Ground state of 3 logarithmic charges on the interval (−2, 3) beside 3 fixed charges

3 classical unit charges move on the interval (−2, 3), with the pair energy −ln|x − x′|. Each also has the energy U(x) = −ln|x + 2| − ln|x| − ln|x − 3|, from a charge 1 fixed at −2, a charge 1 fixed at 0 and a charge 1 fixed at 3. Find the lowest energy E₀, and how many charges lie on each side of 0.

Bounds, including the cost of any other n, are rounded outwards (lower ones down, upper ones up). Gaps come from the printed bounds.

With the order fixed, and the number n of charges left of 0, every term is convex, so the energy lies above its tangent plane and a stationary point is that sector's minimum. Following Stieltjes, let y = Π(x − x_i). The force on x_i from the other mobile charges is y″/(2y′), and must equal U′ = −1/(x + 2) − 1/x − 1/(x − 3). So (x³ − x² − 6x)y″ + (6x² − 4x − 12)y′ vanishes at all 3 zeros of y, and is a multiple of y. The leading power fixes the factor as 24x + λ, with λ still free.

Moving 24xy to the left leaves a tridiagonal eigenvalue problem for λ:
1 ↦ −24x
x ↦ −18x² − 4x − 12
x² ↦ −10x³ − 10x² − 36x
x³ ↦ −18x³ − 72x²
The leading minors of λ minus this matrix, by the three-term recursion, are
λ
λ² + 4λ − 288
λ³ + 14λ² − 896λ − 2880
λ⁴ + 32λ³ − 1364λ² − 21888λ + 155520

The last has 4 real roots. Each gives a y with a different n, as isolating its zeros in interval arithmetic shows, so every sector is covered. Σx and E use the unrounded zeros.
λ | Σx | zeros | n | E, at least
−49.357 | −3.136 | −1.686, −1.062, −0.388 | 3 | −2.4521
−18.724 | −0.072 | −1.568, −0.729, 2.224 | 2 | −6.5961
5.503 | 2.35 | −1.373, 1.288, 2.435 | 1 | −7.568172
30.578 | 4.858 | 0.644, 1.659, 2.555 | 0 | −5.6834
Each sector attains its E, so −7.568172 ≤ E₀ ≤ −7.568171, with n = 1. Any other n costs at least 0.97 more. For n = 1, y ≈ x³ − 2.350x² − 1.976x + 4.308.

Cluster bounds, for comparison. Averaging over all subsets of m charges, E is 6/(m(m − 1)) times the mean energy of a subset in the weaker field tU, with t = (m − 1)/2. The same equation gives a subset's minimum. The last column is the gap per pair, relative to the unit coupling.
m | t | best positions | minimum | factor | lower bound | gap
2 | 1/2 | −1.348, 2.203 | −2.93690 | 3 | −8.811 | 41%